Li₃He¹⁰⁺ as an irregular cluster: a lower bound from the local energy of a combination of Slater functions

An electron moves around these fixed nuclei, with positions (x, y, z) in bohr:
  1: charge 2 at (0.4, 0.1, −0.2)
  2: charge 3 at (−0.5, −0.7, 0)
  3: charge 3 at (1.5, 0.1, 0.1)
  4: charge 3 at (−1, 0.5, 0.1)
E is the ground-state energy. In atomic units, without the constant repulsion between the nuclei, H = −∇²/2 + V, where V is the sum over the nuclei of −(charge)/(distance from the nucleus). Write Δ for ∇².
A variational calculation with many Gaussians gives E ≈ −10.33 (computed). The task is to prove a lower bound without a basis set.

Terms that are alike share a coefficient, and are written as sums:
  Σ is over all the nuclei
  Σ_B is over nucleus 2
  Σ_C is over nucleus 3
  Σ_L is over the pair (1, 2), 1.2 apart
  Σ_M is over the pair (2, 4), 1.3 apart
  Σ_N is over the pair (1, 4), 1.5 apart
Inside a sum, a is the electron's distance from the first nucleus and b from the second. So |∇a| = 1 and Δa = 2/a, and c = ∇a·∇b is the cosine of the angle between the directions to the two nuclei. Also r² = x² + y² + z².

For a positive function P, which may have cusps but no kink across a surface, the local energy of φ = P is
  W = Hφ/φ = V − ΔP/(2P).
For any state ψ, integration by parts gives ⟨ψ|H − W|ψ⟩ = ∫|∇ψ − ψ∇φ/φ|²/2 ≥ 0, so E ≥ inf W (Barta's inequality). If P is a linear combination of fixed functions, W ≥ a given bound is one linear constraint on the coefficients for each point, so the best bound comes from linear programs, and needs no integrals. Only a few constraints are active. Adding a multiple of f to P changes W at the rate ((V − W)f − Δf/2)/P. The sum of these rates, weighted by the active constraints' Lagrange multipliers, is the rate at which the best bound starts to change, so it gives the coefficient's sign. The exception is an f that outgrows P far away, as a negative coefficient would then make P negative. Limits are for ε → 0⁺. Where W diverges, the constraint is that its leading coefficient is not negative, and the rates are those of that coefficient. The rates use the printed coefficients. Multipliers and optimized values are only computed. The multipliers add up to 1, apart from those where W diverges, and negligible ones are left out. “Proved” means that P > 0 and W ≥ the bound were verified for all configurations by interval arithmetic on boxes, with 1/r as a coordinate far away, and with each pole bounded through its coefficient. Proved bounds are rounded down, and the gaps and their percentages come from the bounds and E as printed.

Far away, W tends to −k²/2 if P falls off as exp(−kr), so the bound can only approach E if k ≤ √(−2E) ≈ 4.55. Start with equal orbitals on all the nuclei, P = Σ(exp(−4.1a)). At a nucleus, W has a pole with coefficient 4.1/P minus the charge. For one nucleus of each kind:
  nucleus 1: P ≈ 1.018, coefficient 2.028
  nucleus 2: P ≈ 1.012, coefficient 1.051
  nucleus 3: P ≈ 1.010, coefficient 1.059
  nucleus 4: P ≈ 1.007, coefficient 1.071
No pole is negative, and E ≥ −15.1 is proved, which leaves a gap of 4.8 to the computed E. W is lowest at (−0.39, 0.02, 0), 0.73 from nucleus 2, which is constraint (1).

Each new term comes from a scan of simple ones, with exponents and constants sized from the variational calculation. Every candidate in turn is added, with all the coefficients roughly optimized, and is set aside if that fails or makes them very large. One of the rest is picked by how close its bound comes to the computed E, with a penalty for a long formula. The other candidates shown are sampled afterwards, favouring those that gain, but leaving out any that beat it or nearly tie. Pairs of the candidates shown are tried too, though some may be skipped. A pair is kept only if it looks clearly better than those tried that include the term picked and have no tiny coefficient. These tries are reported only when they are adopted.

Round 1. About 160 candidates are tried for a term βf, including these:
  f = Σ_N((b² − a²) exp(−6b)), Δf = Σ_N((12a²/b − 36b − 36a² + 24ac + 36b²) exp(−6b)).
  f = Σ_M(a² exp(−4.1b)), Δf = Σ_M((6 − 8.2a²/b + 16.81a² − 16.4ac) exp(−4.1b)). It outgrows P far away, so β ≥ 0.
  f = Σ_C(a² exp(−4.1a)), Δf = Σ_C((6 − 24.6a + 16.81a²) exp(−4.1a)). It outgrows P far away, so β ≥ 0.
  f = x exp(−4.1√(1 + r²))/(1 + r²), Δf = (−20.5x/((1 + r²)√(1 + r²)) − 10x/(1 + r²)² + 16.81r²x/(1 + r²)² + 20.5r²x/((1 + r²)²√(1 + r²)) + 8r²x/(1 + r²)³) exp(−4.1√(1 + r²)).
  f = Σ_L(ab exp(−2.05a − 2.05b)), Δf = Σ_L((2a/b + 2b/a − 4.1a(2 + c) − 4.1b(2 + c) + 2c + 8.405ab(1 + c)) exp(−2.05a − 2.05b)). It outgrows P far away, so β ≥ 0.
  f = Σ_M(ab exp(−2.05a − 2.05b)), Δf = Σ_M((2a/b + 2b/a − 4.1a(2 + c) − 4.1b(2 + c) + 2c + 8.405ab(1 + c)) exp(−2.05a − 2.05b)). It outgrows P far away, so β ≥ 0.
With all the coefficients optimized again:
  f | rate at (1) | best β | bound
  Σ_N((b² − a²) exp(−6b)) | 1.2 | 0.16 | −14.9
  Σ_M(a² exp(−4.1b)) | −1.9 | no gain (meaning under about 1% of what is left to gain)
  Σ_C(a² exp(−4.1a)) | 0.0041 | no gain
  x exp(−4.1√(1 + r²))/(1 + r²) | −0.46 | −2.5 | −14.2
  Σ_L(ab exp(−2.05a − 2.05b)) | 1.2 | 4.9 | −12.9
  Σ_M(ab exp(−2.05a − 2.05b)) | 1.3 | 2.8 | −13.4
Keep Σ_L(ab exp(−2.05a − 2.05b)), so that P = Σ(exp(−4.1a)) + β Σ_L(ab exp(−2.05a − 2.05b)).
With β = 5, E ≥ −13 is proved, which leaves a gap of 2.7.
At the optimum, the active constraints are:
  (1) (−0.75, 0.04, 0.06), 0.53 from nucleus 4: multiplier 0.57
  (2) (−0.36, −0.46, −0.03), 0.28 from nucleus 2: multiplier 0.43

Round 2. About 160 candidates are tried for a term γf, including these:
  f = x² exp(−4.1√(1 + r²))/(1 + r²), Δf = (2/(1 + r²) − 28.7x²/((1 + r²)√(1 + r²)) − 14x²/(1 + r²)² + 16.81r²x²/(1 + r²)² + 20.5r²x²/((1 + r²)²√(1 + r²)) + 8r²x²/(1 + r²)³) exp(−4.1√(1 + r²)).
  f = x² exp(−6√(1 + r²)), Δf = (2 + 36r²x²/(1 + r²) + 6r²x²/((1 + r²)√(1 + r²)) − 42x²/√(1 + r²)) exp(−6√(1 + r²)).
  f = Σ_M(exp(−4.1a)/(0.5 + b)), Δf = Σ_M((−8.2/(a(0.5 + b)) + 16.81/(0.5 + b) − 2/(b(0.5 + b)²) + 8.2c/(0.5 + b)² + 2/(0.5 + b)³) exp(−4.1a)).
  f = Σ_M(exp(−4.1a)/(2 + b)), Δf = Σ_M((−8.2/(a(2 + b)) + 16.81/(2 + b) − 2/(b(2 + b)²) + 8.2c/(2 + b)² + 2/(2 + b)³) exp(−4.1a)).
  f = Σ_B(a² exp(−4.1a)), Δf = Σ_B((6 − 24.6a + 16.81a²) exp(−4.1a)).
  f = Σ_N(ab exp(−2.05a − 2.05b)), Δf = Σ_N((2a/b + 2b/a − 4.1a(2 + c) − 4.1b(2 + c) + 2c + 8.405ab(1 + c)) exp(−2.05a − 2.05b)).
With all the coefficients optimized again:
  f | rates at (1), (2) | weighted sum | best γ | bound
  x² exp(−4.1√(1 + r²))/(1 + r²) | 0.065, 0.0013 | 0.038 | 7.9 | −12.74
  x² exp(−6√(1 + r²)) | 0.0099, 0.00032 | 0.0058 | 60 | −12.74
  Σ_M(exp(−4.1a)/(0.5 + b)) | 0.32, 1.5 | 0.83 | 2.0 | −12.59
  Σ_M(exp(−4.1a)/(2 + b)) | −0.042, 0.66 | 0.26 | 2.0 | −12.74
  Σ_B(a² exp(−4.1a)) | 0.27, −0.37 | −0.0052 | no gain
  Σ_N(ab exp(−2.05a − 2.05b)) | 0.24, −0.072 | 0.11 | 7.8 | −12.84
Keep Σ_M(exp(−4.1a)/(0.5 + b)), so that P = Σ(exp(−4.1a)) + β Σ_L(ab exp(−2.05a − 2.05b)) + γ Σ_M(exp(−4.1a)/(0.5 + b)).
With γ = 2 and β = 10, E ≥ −12.7 is proved, which leaves a gap of 2.4.

Round 3. So far k = 4.1. Try other values in P = Σ(exp(−ka)) + β Σ_L(ab exp(−0.5ka − 0.5kb)) + γ Σ_M(exp(−ka)/(0.5 + b)), optimizing the coefficients for each:
  k = 3.2: −12.20
  k = 3.6: −12.11
  k = 3.9: −12.37
  k = 4.1: −12.59
  k = 4.2: −12.72
  k = 4.5: −13.22
Keep k = 3.6, so that P = Σ(exp(−3.6a)) + β Σ_L(ab exp(−1.8a − 1.8b)) + γ Σ_M(exp(−3.6a)/(0.5 + b)).
With γ = 2 and β = 5, E ≥ −12.12 is proved, which leaves a gap of 1.8.

So far, P = Σ(exp(−3.6a)) + 5 Σ_L(ab exp(−1.8a − 1.8b)) + 2 Σ_M(exp(−3.6a)/(0.5 + b))
gives E ≥ −12.12. The gap is 17% of the binding energy, −E.

The search went further. Those steps are left out, as each gained little or was not proved, but they did lead to a better bound. The best one proved is E ≥ −11.97, which leaves a gap of 1.6, and comes from
  P = Σ(exp(−3.6a)) + 5 Σ_L(ab exp(−1.8a − 1.8b)) + 2 Σ_M(exp(−3.6a)/(0.5 + b)) − 10z² exp(−3.6√(1 + r²))/(1 + r²).